Boundary terms in a cluster bound for the site-dependent Hubbard model on a chain with four-rings and three sites per cell at n = 1

Spin-½ electrons move on an infinite one-dimensional lattice with sites A, B and C in each cell. Each cell's bonds, with the far end's cell offset in brackets, are of three types:
  α: A–B
  β: B–C
  γ: A–B(1), B–A(1)
Coordination numbers are 3 for A, 4 for B, and 1 for C.

  H = −Σ_bonds t T_ij + Σ_sites (U/2) q_i²,

with T_ij = Σ_σ (c†_iσ c_jσ + h.c.) and q_i = n_i − 1. Here t = 1; U = 12 on A and C; U = 0 on B. There is n = 1 electron per site, and e is the ground-state energy per site.

Take the cluster A0 B0 C0 A1 B1, with sites numbered 1 to 5 in that order. Sites are named by position, so B1 is site B of cell 1. Which equalities between the means of equivalent operators raise its lower bound on e most, starting from equal weights?

Bounds are rounded outwards (lower ones down, upper ones up). Gaps and percentages come from the printed numbers.

Averaging a ground state over the lattice's symmetries keeps its energy and gives equivalent terms equal means. So if a cluster operator h has the same total coefficient, for each type of term, as one cell of H, then 3e = ⟨h⟩, which is at least the lowest level λ of h over all sectors of particle number and Sᶻ. Particle–hole symmetry makes a chemical potential unnecessary. A cluster's means refer to the lowest state of h, or to a mixture if there are several. The cluster has the bonds α 12 45, β 23, γ 15 24. Equal weights give
  h = −0.5(T_12 + T_45) − (T_15 + T_23 + T_24) + 3(q_1² + q_4²) + 6 q_3²,
and e ≥ −0.7616. The largest sector has 100 states. Some of the means that should agree are (uncertified)
  q_1² 0.194, q_4² 0.162;
  T_12 0.192, T_45 0.212;
  T_15 1.519, T_24 1.265.

Upper bounds come from trial states. Uncorrelated sites, filled at random so as to minimize just the on-site terms, have energy 0. A Hartree–Fock state (local spins up to 0.48, a net spin of 0.17 per site) gives e ≤ −0.4028. Matrix-product states of bond dimension 16, 40 and 100 give e ≤ −0.4826, −0.4922 and −0.4945, the last with Sᶻ = 1/2 per cell. A gap is the distance from a lower bound to −0.4945, relative to the energy 0.4945 gained over the uncorrelated sites.

If operators F and G are equivalent in the lattice, a multiple of F − G may be added to h, and the best one forces ⟨F⟩ = ⟨G⟩. We write S_i for the spin at i, X_ij = Σ_σ (c†_iσ c_jσ + h.c.)(n_i,−σ − ½) and Y_ij = Σ_σ (c†_iσ c_jσ + h.c.)(n_i,−σ − n_j,−σ)². For the five types of operator whose means disagree most, among simple ones on up to three orbitals, imposing just the most violated relation gives
  Y_15 − Y_24, with mean 0.279: e ≥ −0.7551;
  T_15 − T_24, with mean 0.254: e ≥ −0.7565;
  S_2·S_4 − S_1·S_5, with mean 0.121: e ≥ −0.7512;
  X_25 − X_52, with mean 0.058: e ≥ −0.7607;
  q_2² T_15 − q_5² T_24, with mean 0.053: e ≥ −0.7582.
Each step below makes such trials and keeps the best, reoptimizing all coefficients. An arrow is a translation, and ~ another symmetry.
step | F | G | their sites | ⟨F⟩, ⟨G⟩ before | both after | lower bound | its rise as a share of the starting gap
1 | S_2·S_4 | S_1·S_5 | B0 A1 ~ A0 B1 | −0.447, −0.568 | −0.535 | −0.7512 | 3.9%
2 | Y_15 | Y_24 | A0 B1 ~ B0 A1 | 1.548, 1.290 | 1.375 | −0.7454 | 2.2%
3 | S_1·S_2 | S_4·S_5 | A0 B0 → A1 B1 | −0.066, −0.095 | −0.075 | −0.7442 | 0.4%
4 | q_2² T_15 | q_5² T_24 | B0 A0 B1 ~ B1 B0 A1 | 0.297, 0.262 | 0.295 | −0.7437 | 0.2%
5 | T_45 | T_12 | A1 B1 → A0 B0 | 0.237, 0.173 | 0.202 | −0.7434 | 0.1%
6 | T_24 | T_15 | B0 A1 ~ A0 B1 | 1.430, 1.426 | 1.428 | −0.7434 | 0%

At step 3 the largest mismatch, 0.072 between T_45 and T_12, would have gained 0.0003, against 0.0012 for the one kept. Steps 1, 2, 3 and 4 bring in operators that h did not contain. Rounded to three decimals, the final certificate adds to h
  0.456(S_2·S_4 − S_1·S_5) + 0.19(Y_15 − Y_24) + 0.204(S_1·S_2 − S_4·S_5) + 0.042(q_2² T_15 − q_5² T_24) + 0.015(T_45 − T_12) + 0.058(T_24 − T_15).
With 0, 1, 2, … electrons the lowest levels are about 12.00, 5.83, 2.15, −1.02, −2.230, −2.230, −2.230, −1.02, 2.15, 5.83, 12.00. The proved minimum gives e ≥ −2.2301/3 ≥ −0.7434.

Optimizing the weights of H's terms imposes 3 relations and gives −0.7490. Whole families, with P_ij = c†_i↑ c†_i↓ c_j↓ c_j↑ + h.c., S_ij = ½ c†_i σ c_j + h.c. (σ being the Pauli matrices) and R_kij = c†_k↑ c†_k↓ (c_i↓ c_j↑ + c_j↓ c_i↑) + h.c., add to that:
family | more relations | lower bound | share of that gap closed
+ q_k² T_ij | 4 | −0.7444 | 1.8%
+ q_k² S_i·S_j | 6 | −0.7445 | 1.8%
+ S_i·S_j | 2 | −0.7447 | 1.7%
+ Y_ij | 2 | −0.7451 | 1.5%
+ R_kij | 2 | −0.7456 | 1.3%
+ q_k T_ij | 2 | −0.7457 | 1.3%
+ q_i² | 1 | −0.7459 | 1.2%
+ q_i² q_j² | 2 | −0.7461 | 1.1%
+ S_k·S_ij | 2 | −0.7462 | 1.1%
+ X_ij | 2 | −0.7469 | 0.8%
+ P_ij | 2 | −0.7477 | 0.5%
+ q_i q_j | 2 | −0.7479 | 0.4%
+ the families on up to two orbitals together | 13 | −0.7433 | 2.2%
+ the families on up to three orbitals together | 29 | −0.7432 | 2.3%
The first eight families' largest mismatches at the optimized weights are q_2² T_45 0.038 against q_5² T_12 −0.024; q_5² S_2·S_4 −0.088 against q_2² S_1·S_5 −0.115; S_2·S_4 −0.514 against S_1·S_5 −0.556; Y_12 0.203 against Y_45 0.163; R_125 0.090 against R_425 0.062; q_4 T_25 −0.062 against q_1 T_25 −0.090; q_2² 0.227 against q_5² 0.189; q_1² q_2² 0.047 against q_4² q_5² 0.037.
The last row took 0.3 s from a warm start, and the six chosen relations reach 99% of its gain over their starting point.

The gap 0.2487 of the best bound splits among the terms of H by the difference of their uncertified means:
term | coefficient per site | mean in the bound | in the best trial state | part of the gap
q_i² on A | 2 | 0.1831 | 0.1198 | −0.1266
q_i² on C | 2 | 0.0315 | 0.0471 | 0.0312
T_ij on α bonds | −1/3 | 0.2003 | 0.5475 | −0.1157
T_ij on β bonds | −1/3 | 0.4587 | 0.6436 | −0.0616
T_ij on γ bonds | −2/3 | 1.4290 | 0.6470 | 0.5213
These approximate parts add up to 0.2486.

Result: −0.7432 ≤ e ≤ −0.4945, a gap of 50%. The lower bound comes from adding the families on up to three orbitals together, by a separate certificate that is not shown. The best mean-field energy found, −0.4028, is too high by 0.0917 to 0.3404.